Ground state of 5 logarithmic charges on the interval (0, 1) beside 2 fixed charges

5 classical unit charges move on the interval (0, 1), with the pair energy −ln|x − x′|. Each also has the energy U(x) = −ln|x| − 2 ln|x − 1|, from a charge 1 fixed at 0 and a charge 2 fixed at 1. Find the lowest energy E₀, and how close small clusters come to it from below.

Bounds are rounded outwards (lower ones down, upper ones up). Gaps come from the printed bounds.

With the order fixed, every term is convex, so the energy lies above its tangent plane and a stationary point is that sector's minimum. Following Stieltjes, let y = Π(x − x_i). The force on x_i from the other mobile charges is y″/(2y′), and must equal U′ = −1/x − 2/(x − 1). So (x² − x)y″ + (6x − 2)y′ vanishes at all 5 zeros of y, and is a multiple of y. The leading power fixes the factor as 50.

The operator acts as x ↦ 6x − 2, x² ↦ 14x² − 6x, x³ ↦ 24x³ − 12x², x⁴ ↦ 36x⁴ − 20x³, x⁵ ↦ 50x⁵ − 30x⁴. Matching powers from the top, each coefficient is the one before times −15/7, −10/13, −1/3, −3/22, −1/25, so y is proportional to the shifted Jacobi polynomial 1001x⁵ − 2145x⁴ + 1650x³ − 550x² + 75x − 3, with zeros at 0.067, 0.212, 0.41, 0.627, 0.827.

The energy needs only symmetric functions. The discriminant Π(x_i − x_j)² is 2⁸·3⁴·5⁵·7⁻⁵·11⁻⁵·13⁻⁷, while |y(0)| = 3·7⁻¹·11⁻¹·13⁻¹ and |y(1)| = 2²·11⁻¹·13⁻¹. So
E₀ = −8 ln 2 − 3 ln 3 − 2.5 ln 5 + 3.5 ln 7 + 5.5 ln 11 + 6.5 ln 13,
which lies between 23.806671 and 23.806672.

Cluster bounds, for comparison. Averaging over all subsets of m charges, E is 20/(m(m − 1)) times the mean energy of a subset in the weaker field tU, with t = (m − 1)/4. The same equation gives a subset's minimum. The last column is the gap per pair, relative to the unit coupling.
m | t | polynomial | best positions | minimum | factor | lower bound | gap
2 | 1/4 | 35x² − 30x + 3 | 0.116, 0.742 | 1.82059 | 10 | 18.205 | 56%
3 | 1/2 | 35x³ − 45x² + 15x − 1 | 0.089, 0.409, 0.788 | 6.41377 | 10/3 | 21.379 | 24%
4 | 3/4 | 2261x⁴ − 3876x³ + 2142x² − 420x + 21 | 0.075, 0.278, 0.55, 0.812 | 13.73052 | 5/3 | 22.884 | 9.2%